Exactly solvable pieces for the mixed-spin (1/2, 3/2) Heisenberg model on the kisrhombille lattice, J = (1, 1/2, 2/3)

Spins 1/2 (A sites) and 3/2 (B and C sites) sit on the infinite kisrhombille lattice (the dual of the tiling 4.6.12). Its 2D cell has six sites (A, B1, B2, C1 to C3), and B1(−1,0) is B1 shifted by (−1,0) cells. Each cell's 18 bonds form three symmetry classes:
class 1, J₁ = 1: A–B1, A–B1(−1,0), A–B1(−1,1), A–B2, A–B2(0,1), A–B2(−1,1) (making a connected net)
class 2, J₂ = 1/2: B1–C1, B1–C2, B1–C3(1,0), B2–C1, B2–C2(0,−1), B2–C3 (making a connected net)
class 3, J₃ = 2/3: A–C1, A–C1(−1,1), A–C2, A–C2(−1,0), A–C3, A–C3(0,1) (making a connected net)
H = Σ J Sᵢ·Sⱼ counts each bond once, with ħ = 1. Bound the ground-state energy per site, e.

Decimal bounds are rounded outwards (lower ones down, upper ones up). Gaps and percentages come from the printed numbers.

Let cₖ be the mean of ⟨S·S⟩ over class k. The classes have 1, 1 and 1 bonds per site, so e = c₁ + (1/2)c₂ + (2/3)c₃. An operator inequality on a small piece, averaged over its symmetry copies, constrains c₁, c₂ and c₃ in any state. Minimizing e under such constraints gives a lower bound. A piece's sites are numbered as listed, and a sum of spins shares its letter with its quantum number.

Single bonds allow −5/4 ≤ c₁, c₃ ≤ 3/4 for spins 1/2 and 3/2 and −15/4 ≤ c₂ ≤ 9/4 for spins 3/2 and 3/2, so e ≥ −95/24, with the optimum c = (−5/4, −15/4, −5/4).

Stars.
(a) On the six-arm star {A, C1, C2, C3, C2(−1,0), C3(0,1), C1(−1,1)}, K = S₂+…+S₇ and T = S₁+K give S₁·K = (1/2)T(T+1) − (1/2)K(K+1) − 3/8, with minimum −5 at (K, T) = (9, 17/2) (next −9/2 at (8, 15/2), then −4 at (7, 13/2)). Its six bonds of class 3 give 6c₃ ≥ −5, which the last optimum's −15/2 violates.
(b) On the six-arm star {B1, A, A(1,0), A(1,−1), C1, C2, C3(1,0)}, K = S₂+…+S₇ and T = S₁+K give S₁·K = (1/2)T(T+1) − (1/2)K(K+1) − 15/8, with minimum −21/2 at (K, T) = (6, 9/2) (next −9 at (5, 7/2), then −15/2 at (4, 5/2)). Its bonds 1–2, 1–3, 1–4 (class 1) and 1–5, 1–6, 1–7 (class 2) give 3c₁ + 3c₂ ≥ −21/2, which the last optimum's −15 violates.
(c) On the twelve-arm star {A, B1, B2, C1, C2, C3, B1(−1,0), B2(0,1), C2(−1,0), C3(0,1), B1(−1,1), B2(−1,1), C1(−1,1)}, K = S₂+…+S₁₃ and T = S₁+K give S₁·K = (1/2)T(T+1) − (1/2)K(K+1) − 3/8, with minimum −19/2 at (K, T) = (18, 35/2) (next −9 at (17, 33/2), then −17/2 at (16, 31/2)). Its six class-1 and six class-3 bonds give 6c₁ + 6c₃ ≥ −19/2, which the last optimum's −15 violates.
By (a), (b) and (c), e = (1/36)(6c₃) + (1/6)(3c₁ + 3c₂) + (1/12)(6c₁ + 6c₃) ≥ −5/36 − 7/4 − 19/24 = −193/72, now at c = (−3/4, −11/4, −5/6).

Simplices.
(d) On the triangle {A, B2, C1}, T = S₁+S₂+S₃ gives S₁·S₂ + S₁·S₃ + S₂·S₃ = (1/2)T(T+1) − 33/8, with minimum −15/4 at T = 1/2 (next −9/4 at 3/2, then 1/4 at 5/2). Its bonds 1–2 (class 1), 2–3 (class 2) and 1–3 (class 3) give c₁ + c₂ + c₃ ≥ −15/4, which the last optimum's −13/3 violates.
The new optimum also rests on a piece of an earlier kind.
(e) The six-arm star {A, B1, B2, B1(−1,0), B2(0,1), B1(−1,1), B2(−1,1)} has the levels of (a). Its six bonds of class 1 give 6c₁ ≥ −5, which the last optimum's −9/2 satisfies.
By (e), (c) and (d), e = (1/18)(6c₁) + (1/36)(6c₁ + 6c₃) + (1/2)(c₁ + c₂ + c₃) ≥ −5/18 − 19/72 − 15/8 = −29/12, now at c = (−5/6, −13/6, −3/4).

Complete multipartite pieces gain nothing, as c = (−5/6, −13/6, −3/4) still satisfies all 6 inequalities kept for these pieces, which aren't listed here.

Pieces with weighted inner bonds.
(f) On the braced square {A, C1, B1, B2}, K = S₃+S₄, L = S₂+K and T = S₁+L give 5S₁·L + S₂·K = (5/2)T(T+1) − 2L(L+1) − (1/2)K(K+1) − 15/4, with minimum −49/4 at (K, L, T) = (3, 3/2, 1) and (3, 5/2, 2) (next −45/4 at (3, 7/2, 3)). Its bonds 1–3, 1–4 (class 1), 2–3, 2–4 (class 2) and 1–2 (class 3), counted with their weights, give 10c₁ + 2c₂ + 5c₃ ≥ −49/4, which the last optimum's −197/12 violates.
(g) On the square pyramid {B1, B2, C1, A, A(1,−1)}, K = S₁+S₂, L = S₄+S₅, M = S₃+L and T = K+M give 5K·M + 8S₃·L = (5/2)T(T+1) + (3/2)M(M+1) − 4L(L+1) − (5/2)K(K+1) − 15, with minimum −38 at (K, L, M, T) = (3, 1, 3/2, 3/2) and (3, 1, 5/2, 1/2) (next −61/2 at (2, 1, 3/2, 1/2) and (3, 1, 5/2, 3/2)). Its bonds 1–4, 1–5, 2–4, 2–5 (class 1), 1–3, 2–3 (class 2) and 3–4, 3–5 (class 3), counted with their weights, give 20c₁ + 10c₂ + 16c₃ ≥ −38, which the last optimum's −151/3 violates.
(h) On the three-triangle windmill {B1, A, C2, A(1,0), C3(1,0), A(1,−1), C1}, K = S₂+S₃, L = S₄+S₅, M = S₆+S₇, N = K+L+M and T = S₁+N give 4S₁·N + 3S₆·S₇ + 3S₄·S₅ + 3S₂·S₃ = 2T(T+1) − 2N(N+1) + (3/2)M(M+1) + (3/2)L(L+1) + (3/2)K(K+1) − 111/4, with minimum −141/4 at (K, L, M, N, T) = (1, 1, 1, 3, 3/2), (1, 1, 2, 4, 5/2), (1, 2, 2, 5, 7/2) and (2, 2, 2, 6, 9/2) (next −117/4), up to swapping like groups of sites. Its bonds 1–2, 1–4, 1–6 (class 1), 1–3, 1–5, 1–7 (class 2) and 2–3, 4–5, 6–7 (class 3), counted with their weights, give 12c₁ + 12c₂ + 9c₃ ≥ −141/4, which the last optimum's −171/4 violates.
By (f), (g) and (h), e = (4/99)(10c₁ + 2c₂ + 5c₃) + (7/396)(20c₁ + 10c₂ + 16c₃) + (2/99)(12c₁ + 12c₂ + 9c₃) ≥ −49/99 − 133/198 − 47/66 = −62/33, now at c = (−8/11, −23/11, −7/44).

Trial states give upper bounds.
Point the spins in a plane, with A at 0°, B1 at 150°, B2 at 150°, C1 at 315°, C2 at 315°, C3 at 315° in every cell. Then c₁ = (3/4)cos 150°, c₂ = (9/4)cos 165° and c₃ = (3/4)cos 45°, so e ≤ −1.3826.
Put B1 and B2 down and A, C1, C2 and C3 up in every cell. Then 6 of 6, 6 of 6 and 0 of 6 bonds are antiparallel, so c = (−3/4, −9/4, 3/4) and e ≤ −11/8 = −1.375.
On each antiparallel bond, with i up and j down, now apply exp(−2iθ SˣᵢSʸⱼ), and write s = sin θ, u = cos θ. These gates commute, and a partner of spin S shortens a site's mean spin by u^(2S). Summing 2S over a site's partners gives m = 18 (A), 12 (B1, B2) and 6 (C1, C2, C3). With g = uᵐ⁻¹, a gated bond's ⟨S·S⟩ is multiplied by gᵢgⱼ + s(gᵢ + gⱼ), and any other's by u^(2S) for each partner that its ends don't share:
  c₁ = −(3/4)u²⁸ − (3/4)su¹¹ − (3/4)su¹⁷
  c₂ = −(9/4)u¹⁶ − (9/4)su⁵ − (9/4)su¹¹
  c₃ = (3/4)u¹²
At s = 0.11, c ≈ (−0.7840, −2.5128, 0.6972) and e ≤ −1.5756.

Each row keeps the pieces above it, except in the last column. Gaps run from the exact fractions above to the −1.5756 of the gated state, relative to its magnitude.
pieces added | inequalities kept for these pieces (the strongest for each left side) | e ≥ | gap | e ≥ from these and single bonds
single bonds | 6 | −3.9584 | 151% | −3.9584
stars | 16 | −2.6806 | 70% | −2.6806
simplices | 1 | −2.4167 | 53% | −2.7084
complete multipartite pieces | 6 | −2.4167 | 53% | −3.0695
pieces with weighted inner bonds | 103 | −1.8788 | 19% | −1.8788
The last column also rests on:
  2c₂ + 2c₃ ≥ −8, from equal weights on the square {A, B1, C1, C2} (opposite corners first)
  2c₁ + 2c₂ ≥ −8, from equal weights on the square {A, C1, B1, B2} (opposite corners first)
  4c₁ + 2c₃ ≥ −11/2, from equal weights on the complete bipartite graph of 2 + 3 sites {A, A(1,0), B1, C2, B2(0,1)}
  for simplices, e = (1/2)c₁ + (1/6)c₃ + (1/2)(c₁ + c₂ + c₃) ≥ −5/8 − 5/24 − 15/8 = −65/24
  for complete multipartite pieces, e = (5/36)(2c₂ + 2c₃) + (1/9)(2c₁ + 2c₂) + (7/36)(4c₁ + 2c₃) ≥ −10/9 − 8/9 − 77/72 = −221/72
Of the inequalities kept in all rows together, 115 aren't printed above, as no bound in the table needs them.

So −1.8788 ≤ e ≤ −1.5756. The gated state leaves slack 2.8704 in (f), 8.3472 in (g) and 1.9632 in (h). Multiplied by 4/99, 7/396 and 2/99, that is 38%, 49% and 13% of the gap of 0.3032. With e ≤ −1.5756, single bonds and the lettered inequalities force −0.834 ≤ c₁ ≤ 0.273; −2.849 ≤ c₂ ≤ −0.705; c₃ ≥ −0.834.